Carrying a lower bound's operators from one geometry to the next: 3 electrons in 4 orbitals of H₂B···H···CH₃ with H1 1.86 Å from B and 1.12 Å from C

The reacting complex H₂B···H···CH₃, with H1 1.86 Å from B and 1.12 Å from C, in a straight line. We keep 3 electrons in 4 atom-centred combinations of ROHF/cc-pVDZ orbitals of the doublet, and freeze the other 14. They are 1 = s(H1), 2 = sp(C→H1), 3 = sp(B), 4 = p(B).

Let a_p and b_p remove an up and a down electron from orbital p, and E_pq = a_p†a_q + b_p†b_q. Then H = Σ h_pq E_pq + ½ Σ (pq|rs) (E_pq E_rs − δ_qr E_ps) is defined by these rounded integrals, with h_pq = h_qp and (pq|rs) = (qp|rs) = (rs|pq). Any others are set to zero. That can drop small repulsion integrals. With that and the rounding, this H is only a model of the active space. Energies are in millihartree.
h11 = −1196, h22 = −1149, h33 = −902, h44 = −741, h12 = −437, h13 = −183, h23 = 39
(11|11) = 867, (11|22) = 502, (11|33) = 358, (11|44) = 268, (22|22) = 769, (22|33) = 226, (22|44) = 186, (33|33) = 543, (33|44) = 445, (44|44) = 481
(12|12) = 15, (13|13) = 8, (34|34) = 44
(11|12) = 25, (11|13) = −6, (11|23) = −7, (22|12) = 2, (22|13) = −11, (22|23) = 2, (33|13) = −2, (33|23) = 7, (44|13) = −10, (44|23) = 6
(12|13) = −3, (12|23) = −2, (14|34) = −2, (24|34) = 2

E₀ is the lowest energy of this finite-basis H for N↑ = 2 up and N↓ = 1 down electrons. Write u_p = a_p†a_p and d_p = b_p†b_p for the occupations. ⟨H⟩ is linear in the moments, the expectation values of normal-ordered products, which make up the reduced density matrices (RDMs). As H is real, we can take the state to be real, so that a product and its adjoint have the same moment. Minimizing ⟨H⟩ over all values of the moments that meet a chosen set of necessary conditions is a semidefinite program, and gives a lower bound (the variational 2-RDM method, or bootstrap).

The N-representability conditions that we impose are:
- Sum rules: ⟨(N↑ − 2)X⟩ = ⟨(N↓ − 1)X⟩ = 0, where X is 1, a_p†a_q or b_p†b_q.
- Box bounds: a product of occupations has a moment between 0 and 1, and any other moment is within ±0.5.
- ⟨A†A⟩ ≥ 0 for each single operator A that is a product of one or two creators or annihilators.
- The square O†O has ⟨O†O⟩ ≥ 0 for every real combination O of the operators in a chosen basis, so that their moment matrix ⟨A†B⟩ is positive semidefinite. It has a block for each way of changing N↑ and N↓: a†a (with b†b and 1), a†b, b†a, aa, ba, bb, a†a†, a†b†, b†b†, a, b, a† and b†. Complete blocks give the P (pair), Q (hole pair) and G (particle–hole) conditions.

This H is small enough to diagonalize, so we do that first. To make a trial state, we take the main kets of the exact lowest state, and optimize and round their amplitudes. This trial state, which we don't normalize, gives an upper bound. In its kets, pq creates the singlet pair a_p†b_q† + a_q†b_p†, pp creates a_p†b_p†, and a lone p creates a_p†.
ψ = 50|22 3⟩ + 48|12 3⟩ + 37|11 3⟩ − 16|11 2⟩ + 15|22 1⟩ − 15|33 2⟩ − 11|33 1⟩ − 8|13 2⟩
Its energy is U ≈ −2922.359, and its correlation energy, counted from the determinant of its most occupied natural orbitals, is 14.6. The orbitals hold 0.89, 1.12, 0.99 and 0.00 electrons. By the gap we mean U minus the lower bound, and by a gain or loss a rise or fall of the lower bound. We also solve with complete blocks beforehand, and use that bound and E₀ to judge our progress and decide when to stop.

We start with these operators in the basis:
Complete blocks: ba, a†a†, b†b†
The bound is then −2988.7.

At each step we look for single operators or small groups that would rule out the current minimizer, and shortlist them, mainly by cheap estimates that use ψ. We try each candidate by solving again, and keep the one that raises the bound most per operator. Those that we show or work through are picked afterwards: the winner, and a sample that favours large gains and violations. Choices are made before rounding, and ties or very near ties are broken arbitrarily. Gains, losses and computed bounds follow from the rounded gaps, so a very small gain or loss shows as zero. Moments, matrix entries, weights and other diagnostics are each rounded from unrounded values, so they can disagree in the last digits, or show as zero when small. Numbers are computed in floating point unless they are called proved. Proved bounds are rounded outwards, and the windows between them come from the printed numbers, as do percentages. By the minimizer we mean the optimal moments, taken near their analytic centre if they aren't unique.

The dual solution is a certificate: it writes ⟨H⟩ as the bound plus nonnegative terms, such as weighted squares. A term's slack is its value in ψ, so the slacks add up to the gap and show where the bound, or ψ, falls short. In a tight certificate, an operator's square can therefore have a large weight only if the operator nearly annihilates ψ. A certificate's split into squares isn't unique, so squares that we quote in different places can come from different splits.

Step 1. The gap is 66.3. We try 22 candidates, and show 12.
(a) The minimizer has ⟨d3a1†a2⟩ = 0.27 (0.02 in ψ; coefficient 0 in ⟨H⟩), ⟨u1d3⟩ = 0.27 (0.02 in ψ), ⟨u2d3⟩ = 0.27 (0.03 in ψ) and ⟨d3⟩ = 0.27. For O = a1†b3 + a2†b3,
⟨O†O⟩ = [⟨d3⟩ − ⟨u1d3⟩] + [⟨d3⟩ − ⟨u2d3⟩] − 2⟨d3a1†a2⟩ = 0.00 + 0.00 − 0.54 = −0.54, against 0.002 in ψ.
Adding a1†b3 and a2†b3 gains 48.3.
(b) The minimizer has ⟨d2⟩ = 0.367 (0.49 in ψ), ⟨d1⟩ = 0.36, ⟨u1d1⟩ = 0.08, ⟨u3d2⟩ = 0.367 and ⟨a1†b2†b1a3⟩ = 0.106. For O = a3†b2 + 0.3 a1†b1,
⟨O†O⟩ = [⟨d2⟩ − ⟨u3d2⟩] + 0.09[⟨d1⟩ − ⟨u1d1⟩] − 0.6⟨a1†b2†b1a3⟩ = 0.000 + 0.025 − 0.064 = −0.039, against 0.0003 in ψ.
Adding a1†b1 and a3†b2 gains 3.5.
Gains from other candidates: b2†b4 and b3†b4 → 2.3; a1†b1, a1†b3 and a2†b3 → 48.7; a1†b1 and a2†b3 → 35.9; a1†b2 and a2†b3 → 13.3; a1†b2 and a3†b2 → 5.2; a1†b3, a2†b1 and a2†b3 → 49.4; a3†b2 and a3†b3 → 5.4; b4b2 and b4b3 → 2.3; a1†b1†, a1†b2† and a2†b2† → 35.5; a1†b2† and a2†b2† → 29.5.
We keep a1†b3 and a2†b3. The operator a1†b3 + 1.2 a2†b3 puts an electron into the bonding combination of s(H1) and sp(C→H1), φ1 + 1.2φ2 (where φ_p is orbital p), which already holds 0.99 up electrons. So its square averages to only 0.00032 in ψ, against 0.022 for a1†b3 alone. The new certificate has a1†b3 in the square of a2†b3 + 0.59 a1†b3, with weight 501.

Step 2. The gap is 18.00. We try 22 candidates, and show 8.
Terms with most slack, taking at most one from each block: the square of b1a1 + 0.9 b1a3 − 0.74 b2a1 + 0.73 b2a2 + … with weight 147 has 9.0.
(a) The minimizer has ⟨d2a1†a3⟩ = 0.16 (0.07 in ψ; coefficient −22 in ⟨H⟩, counting every term with this moment), ⟨d2⟩ = 0.49, ⟨u1d2⟩ = 0.28 and ⟨u3d2⟩ = 0.49. For O = a3†b2 + 0.5 a1†b2,
⟨O†O⟩ = [⟨d2⟩ − ⟨u3d2⟩] + 0.25[⟨d2⟩ − ⟨u1d2⟩] − ⟨d2a1†a3⟩ = 0.000 + 0.053 − 0.160 = −0.107, against 0.010 in ψ.
Adding a1†b2 and a3†b2 gains 9.74, and separately they gain 0.48 and 2.63.
(b) The minimizer has ⟨u2d1⟩ = 0.41 (0.33 in ψ), ⟨d1a2†a3⟩ = −0.11 (−0.06 in ψ; coefficient −14 in ⟨H⟩), ⟨d1⟩ = 0.47, ⟨u1d1⟩ = 0.14, ⟨u3d1⟩ = 0.39, ⟨d1a1†a2⟩ = 0.21 and ⟨d1a1†a3⟩ = 0.04. For O = a2†b1 − 0.5 a3†b1 + 0.4 a1†b1,
⟨O†O⟩ = [⟨d1⟩ − ⟨u2d1⟩] + 0.25[⟨d1⟩ − ⟨u3d1⟩] + 0.16[⟨d1⟩ − ⟨u1d1⟩] + ⟨d1a2†a3⟩ − 0.8⟨d1a1†a2⟩ + 0.4⟨d1a1†a3⟩ = 0.060 + 0.020 + 0.053 − 0.110 − 0.168 + 0.016 = −0.129, against 0.004 in ψ.
Adding a1†b1, a2†b1 and a3†b1 gains 7.05, and separately they gain 0.45, 1.07 and 0.85.
(c) The minimizer has ⟨d4b2†b3⟩ = −0.063 (0.00 in ψ; coefficient 8 in ⟨H⟩), ⟨d4⟩ = 0.000, ⟨d2d4⟩ = 0 and ⟨d3d4⟩ = 0. For O = b2†b4 − b3†b4,
⟨O†O⟩ = [⟨d4⟩ − ⟨d2d4⟩] + [⟨d4⟩ − ⟨d3d4⟩] + 2⟨d4b2†b3⟩ = 0.000 + 0.000 − 0.126 = −0.126, against 0 in ψ.
Adding b2†b4 and b3†b4 gains 1.01.
Gains from other candidates: a1†b1 → 0.45; a2†b1 → 1.07; a3†b2 → 2.63; b2b1 and b3b1 → 1.02; a1†b2†, a2†b2† and a3†b2† → 10.43.
We keep a1†b2 and a3†b2. The operator a1†b2 + 3.3 a3†b2 puts an electron into the combination of orbitals φ1 + 3.3φ3, which already holds 1.00 up electrons. So its square averages to less than 0.0001 in ψ, against 0.25 for a1†b2 alone. The new certificate has a1†b2 in the square of a1†b3 − 0.81 a3†b2 − 0.69 a1†b2 − 0.46 a2†b3, with weight 142.

In tables, O combines the new operators, and perhaps some already in the basis, so that its square has a negative average at the minimizer.

Steps 3 to 7, showing only what we keep:
step | gap | add | O | ⟨O†O⟩ | in ψ | gain
3 | 8.26 | a1†b1, a2†b1 | a2†b1 + 0.6 a1†b1 | −0.044 | 0.0011 | 3.94
4 | 4.32 | a2†b2 | a2†b1 − 0.7 a2†b2 | −0.012 | 0.0011 | 2.32
5 | 2.004 | a1†b1†, a2†b1† | a1†b1† + a2†b1† | −0.016 | 0.0020 | 0.854
6 | 1.150 | a3†b1† | a1†b1† + 0.8 a2†b1† + 0.6 a3†b1† | −0.0027 | 0.00085 | 0.314
7 | 0.836 | b2b1, b3b1 | b2b1 − b3b1 | −0.065 | 0 | 0.512

With 12 operators added, the gap is 0.324. We stop here, and accept this gap against the 0.165 that complete blocks would leave. We try removing each operator in turn, but drop none.

The sum-of-squares certificate for the conditions that we chose, rounded to rational numbers and verified in exact arithmetic, proves E₀ ≥ −2922.684. These are some of its main squares:
weight | operator | slack
912 | b1a1 − 0.29 b1a2 − 0.28 b2a1 − 0.2 b3a2 + … | 0.001
569 | b2a2 − 0.63 b2a1 − 0.4 b3a1 − 0.3 b1a2 + … | 0.024
260 | b3a1 − 0.74 b2a1 − 0.67 b3a2 + 0.63 b1a2 + … | 0.046
225 | a1†b1 − 0.57 a1†b2 + 0.35 a2†b1 + 0.27 a3†b2 + … | 0.003
The operator b1a2 − 1.2 b1a1 takes an electron from the antibonding combination of sp(C→H1) and s(H1), φ2 − 1.2φ1, which holds only 0.06 up electrons. So its square averages to only 0.074 in ψ, against 0.33 for b1a2 alone.
The operator b2a2 − 1.2 b2a1 takes an electron from the antibonding combination of sp(C→H1) and s(H1), φ2 − 1.2φ1, which holds only 0.06 up electrons. So its square averages to only 0.059 in ψ, against 0.27 for b2a2 alone.
To see why b2a1 and b1a2 go together, note that b2a1|12 3⟩ = b1a2|12 3⟩. So this ket of ψ is annihilated by b2a1 − b1a2. Its square averages to 0.053 in ψ, against 0.25 for b2a1 alone.

With the trial state, we have proved −2922.684 ≤ E₀ ≤ −2922.359, a window of 0.325, or 2.2% of ψ's correlation energy. Our earlier diagonalization gave E₀ ≈ −2922.524, so the lower bound is off by 0.160 and the upper by 0.165.

The next geometry: 3 electrons in 4 orbitals of H₂B···H···CH₃ with H1 1.56 Å from B and 1.20 Å from C. We number each geometry's orbitals to match the last as well as we can, by their names, integrals and mean-field density, and carry each operator over by those numbers. H now has these integrals:
h11 = −1224, h22 = −1133, h33 = −939, h44 = −794, h12 = −395, h13 = −270, h23 = 32
(11|11) = 895, (11|22) = 487, (11|33) = 406, (11|44) = 302, (22|22) = 733, (22|33) = 242, (22|44) = 201, (33|33) = 559, (33|44) = 455, (44|44) = 481
(12|12) = 14, (13|13) = 10, (14|14) = 2, (34|34) = 47
(11|12) = 19, (11|23) = −3, (22|13) = −9, (22|23) = 11, (33|13) = 3, (33|23) = 6, (44|13) = −8, (44|23) = 6
(12|13) = −3, (12|23) = −2, (14|34) = −2, (24|34) = 2

As before, we first diagonalize H, solve with complete blocks, and make a trial state:
ψ = 50|22 3⟩ + 44|12 3⟩ + 36|11 3⟩ − 28|33 2⟩ − 27|11 2⟩ + 23|22 1⟩ − 19|13 2⟩ − 17|33 1⟩ + |44 2⟩
Its energy is U ≈ −2923.630, and its correlation energy, counted from the determinant of its most occupied natural orbitals, is 18.5. The orbitals hold 0.90, 1.12, 0.98 and 0.00 electrons.

With the same 40 operators, the bound is −2924.337 and the gap is 0.707. This is what removing some of them would lose, for the last H and for this one:
operator | loss before | loss now
a1†b2 | 0.501 | 0.679
b1a3 | 21.72 | 31.7
b4a3 | 58.9 | 66.8
b4a4 | 51.9 | 56.7
b2b1 | 0.512 | 0.166
a1†a2† | 5.10 | 17.65
a1†b1† | 0.903 | 0.447

We add nothing here, and accept this gap against the 0.158 that complete blocks would leave. We try removing each operator in turn, but drop none.

The sum-of-squares certificate for the conditions that we chose, rounded to rational numbers and verified in exact arithmetic, proves E₀ ≥ −2924.337. These are some of its main squares:
weight | operator | slack
855 | b1a1 − 0.44 b1a2 − 0.32 b3a1 − 0.26 b1a3 + … | 0.02
586 | b2a2 − 0.56 b2a1 − 0.31 b1a2 − 0.29 b3a1 + … | 0.01
545 | a1†b3 − 0.45 a1†b1 + 0.19 a2†b3 + 0.09 a1†b2 + … | 0.0003
437 | a2†b3 + 0.62 a1†b1 − 0.46 a1†b2 − 0.09 a2†b2 + … | 0.002
The operator b1a1 − 2.1 b3a1 takes an electron from the antibonding combination of s(H1) and sp(B), φ1 − 2.1φ3, which holds only 0.003 down electrons. So its square averages to only 0.013 in ψ, against 0.16 for b1a1 alone.

With the trial state, we have proved −2924.337 ≤ E₀ ≤ −2923.629, a window of 0.708, or 3.8% of ψ's correlation energy. Our earlier diagonalization gave E₀ ≈ −2923.787, so the lower bound is off by 0.550 and the upper by 0.158.

The next geometry: 3 electrons in 4 orbitals of H₂B···H···CH₃ with H1 1.39 Å from B and 1.31 Å from C. The orbitals are now 1 = s(H1), 2 = sp(C), 3 = sp(B), 4 = p(B). H now has these integrals:
h11 = −1227, h22 = −1088, h33 = −959, h44 = −823, h12 = −332, h13 = −335, h23 = 28
(11|11) = 907, (11|22) = 456, (11|33) = 439, (11|44) = 323, (22|22) = 682, (22|33) = 246, (22|44) = 204, (33|33) = 581, (33|44) = 465, (44|44) = 481
(12|12) = 13, (13|13) = 12, (14|14) = 3, (23|23) = 2, (34|34) = 51
(11|12) = 11, (11|13) = 7, (22|12) = −2, (22|13) = −7, (22|23) = 15, (33|12) = −3, (33|13) = 8, (33|23) = 5, (44|13) = −6, (44|23) = 5
(12|13) = −3, (12|23) = −2, (24|34) = 2

As before, we first diagonalize H, solve with complete blocks, and make a trial state:
ψ = 50|22 3⟩ − 45|33 2⟩ − 42|11 2⟩ + 38|12 3⟩ − 38|13 2⟩ + 36|11 3⟩ + 29|22 1⟩ − 23|33 1⟩ + 3|44 2⟩ + 2|44 1⟩
Its energy is U ≈ −2884.926, and its correlation energy, counted from the determinant of its most occupied natural orbitals, is 21. The orbitals hold 0.92, 1.09, 1.00 and 0.00 electrons, each rounded separately.

With the same 40 operators, the bound is −2885.968 and the gap is 1.042. This is what removing some of them would lose, for the last H and for this one:
operator | loss before | loss now
a1†b2 | 0.679 | 0.594
a2†b1 | 6.65 | 4.36
a1†a3† | 6.38 | 6.00
a1†a4† | 21.13 | 26.34
a2†a4† | 6.11 | 7.88
a3†a4† | 18.42 | 25.81
a1†b1† | 0.447 | 0.095
b1†b3† | 0.815 | 0.021
b2†b4† | 0.631 | 1.895

Steps 1 and 2, showing only what we keep:
step | gap | add | O | ⟨O†O⟩ | in ψ | gain
1 | 1.042 | a3†b1 | a3†b1 + 0.9 a1†b1 + 0.6 a2†b2 | −0.0051 | 0.00074 | 0.282
2 | 0.760 | b3b2 | b3b1 − b3b2 | −0.046 | 0 | 0.146

Step 3. The gap is 0.614. We try 15 candidates, and show 7.
Slack in each block or other part of the certificate, leaving out any that rounds to zero: ba 0.10, a†a† 0.49, a†b† 0.02.
Terms with most slack: the square of a3†a4† + 0.98 a1†a4† + 0.66 a2†a4† with weight 43 has 0.45.
(a) The minimizer has ⟨d1⟩ = 0.497 (0.501 in ψ) and ⟨a2†b4†b1a4⟩ = −0.0025 (0.0000 in ψ; coefficient 0 in ⟨H⟩). For A = a4†b4, B = a2†b1, C = a1†b1 and D = a3†b1,
⟨A†A⟩ = ⟨d4⟩ − ⟨u4d4⟩ = 0.0003
⟨A†B⟩ = −⟨a2†b4†b1a4⟩ = 0.0025, ⟨B†B⟩ = ⟨d1⟩ − ⟨u2d1⟩ = 0.077
⟨A†C⟩ = −⟨a1†b4†b1a4⟩ = 0.0022, ⟨B†C⟩ = −⟨d1a1†a2⟩ = −0.1553, ⟨C†C⟩ = ⟨d1⟩ − ⟨u1d1⟩ = 0.326
⟨A†D⟩ = −⟨a3†b4†b1a4⟩ = 0.0009, ⟨B†D⟩ = −⟨d1a2†a3⟩ = 0.0813, ⟨C†D⟩ = −⟨d1a1†a3⟩ = −0.1780, ⟨D†D⟩ = ⟨d1⟩ − ⟨u3d1⟩ = 0.101
So O = A − 0.7B − 0.6C − 0.5D has ⟨O†O⟩ = −0.0067, against 0.00002 in ψ.
Adding a4†b4 gains 0.044.
(b) The minimizer has ⟨u1u4⟩ = 0.014 (0.000 in ψ). For A = a1†a4, B = b1†b4 and C = a2†a4,
⟨A†A⟩ = ⟨u4⟩ − ⟨u1u4⟩ = 0.0015
⟨A†B⟩ = ⟨a1†b4†b1a4⟩ = −0.0022, ⟨B†B⟩ = ⟨d4⟩ − ⟨d1d4⟩ = 0.0014
⟨A†C⟩ = −⟨u4a1†a2⟩ = −0.0039, ⟨B†C⟩ = ⟨a2†b4†b1a4⟩ = −0.0025, ⟨C†C⟩ = ⟨u4⟩ − ⟨u2u4⟩ = 0.014
So O = A + 0.9B + 0.4C has ⟨O†O⟩ = −0.0040, against 0.00087 in ψ.
Adding a1†a4, a2†a4 and b1†b4 gains 0.027.
Gains from other candidates: a1†a4, a2†a4 and b2†b4 → 0.017; a1†a4 and b2†b4 → 0.004; a3†b3 → 0.036; a2†b2†, a3†b3† and a4†b4† → 0.040; a4†b4† → 0.023.
We keep a4†b4, which flips the spin in p(B).

Step 4. The gap is 0.570. We try 9 candidates, and show 4.
add | O | ⟨O†O⟩ | in ψ | gain
a3†b3 | a1†b3 + 0.8 a3†b3 + 0.4 a2†b2 | −0.00054 | 0.000020 | 0.052
a1†b2†, a2†b2†, a4†b4† | a1†b1† + 0.75 a2†b1† + 0.7 a3†b1† + 0.4 a2†b2† + 0.2 a1†b2† + 0.02 a4†b4† | −0.0010 | 0.00037 | 0.029
a2†b2†, a3†b3†, a4†b4† | a1†b1† + 0.9 a3†b1† + 0.8 a2†b1† + 0.2 a2†b2† + 0.2 a3†b3† + 0.03 a4†b4† | −0.0010 | 0.00059 | 0.026
a4†b4† | a1†b1† + 0.8 a3†b1† + 0.7 a2†b1† + 0.02 a4†b4† | −0.00043 | 0.00045 | 0.013
We keep a3†b3, which flips the spin in sp(B).

Step 5. The gap is 0.518. We try 13 candidates, and show 6.
(a) The minimizer has ⟨d4a1†a2⟩ = 0.0011 (0.0003 in ψ; coefficient 0 in ⟨H⟩) and ⟨u2d4⟩ = 0.0012 (0.0005 in ψ). For A = a2†b4 and B = a1†b4,
⟨A†A⟩ = ⟨d4⟩ − ⟨u2d4⟩ = 0.0004
⟨A†B⟩ = −⟨d4a1†a2⟩ = −0.00109, ⟨B†B⟩ = ⟨d4⟩ − ⟨u1d4⟩ = 0.0007
So O = A + 0.9B has ⟨O†O⟩ = −0.0010, against 0.00003 in ψ.
Adding a1†b4 and a2†b4 gains 0.019, though neither helps alone.
(b) The minimizer has ⟨u1u4⟩ = 0.013 (0.000 in ψ). For A = a1†a4, B = a2†a4, C = a3†a4 and D = b4†b3,
⟨A†A⟩ = ⟨u4⟩ − ⟨u1u4⟩ = 0.00116
⟨A†B⟩ = −⟨u4a1†a2⟩ = −0.00341, ⟨B†B⟩ = ⟨u4⟩ − ⟨u2u4⟩ = 0.0131
⟨A†C⟩ = −⟨u4a1†a3⟩ = −0.00181, ⟨B†C⟩ = −⟨u4a2†a3⟩ = −0.0005, ⟨C†C⟩ = ⟨u4⟩ − ⟨u3u4⟩ = 0.0138
⟨A†D⟩ = ⟨a1†b3†b4a4⟩ = −0.0084, ⟨B†D⟩ = ⟨a2†b3†b4a4⟩ = 0.003, ⟨C†D⟩ = ⟨a3†b3†b4a4⟩ = −0.012, ⟨D†D⟩ = ⟨d3⟩ − ⟨d3d4⟩ = 0.23
So O = A + 0.2B + 0.2C + 0.04D has ⟨O†O⟩ = −0.00034, against 0.00016 in ψ.
Adding a1†a4, a2†a4, a3†a4 and b4†b3 gains 0.033.
Gains from other candidates: a1†b4, a2†b4 and a3†b4 → 0.022; a1†b4, a2†b4, a3†b4 and a4†b3 → 0.068; a2†b2†, a3†b3† and a4†b4† → 0.019; a4†b4† → 0.011.
We keep a1†b4, a2†b4, a3†b4 and a4†b3. The new certificate has a4†b3 in the square of a2†b4 + a1†b4 + 0.48 a3†b4 − 0.03 a4†b3, with weight 153.

With 8 operators added, the gap is 0.450. We stop here, and accept this gap against the 0.039 that complete blocks would leave. We try removing each operator in turn, and drop 13 that add little. We keep these, with a gap of 0.460:
Complete blocks: a†a†
Block a†b: all but a4†b1 and a4†b2
Block ba: all but b4a1, b4a2, b1a4 and b2a4
Block bb: b2b1, b3b1, b3b2

The sum-of-squares certificate for the conditions that we chose, rounded to rational numbers and verified in exact arithmetic, proves E₀ ≥ −2885.386. These are some of its main squares:
weight | operator | slack
853 | b1a1 − 0.42 b3a1 − 0.27 b1a2 − 0.25 b2a1 + … | 0.011
659 | a1†b3 − 0.57 a1†b1 + 0.42 a2†b3 + 0.32 a1†b2 + … | 0.0001
455 | b2a2 − 0.57 b2a1 − 0.34 b3a2 + 0.27 b1a3 + … | 0.015
376 | b3a1 − 0.45 b1a3 − 0.38 b3a3 − 0.3 b1a2 + … | 0.003

With the trial state, we have proved −2885.386 ≤ E₀ ≤ −2884.926, a window of 0.460, or 2.2% of ψ's correlation energy. Our earlier diagonalization gave E₀ ≈ −2884.965, so the lower bound is off by 0.421 and the upper by 0.039.

Here is a summary, with the gap that each H has if we give it the final basis, or complete blocks:
H1–B minus H1–C in Å | gap at first | added | dropped | kept | gap then | with the final basis | with complete blocks
0.74 | 66.3 | 12 | 0 | 40 | 0.324 | 0.211 | 0.165
0.36 | 0.707 | 0 | 0 | 40 | 0.707 | 0.521 | 0.158
0.08 | 1.042 | 8 | 13 | 35 | 0.460 | 0.460 | 0.039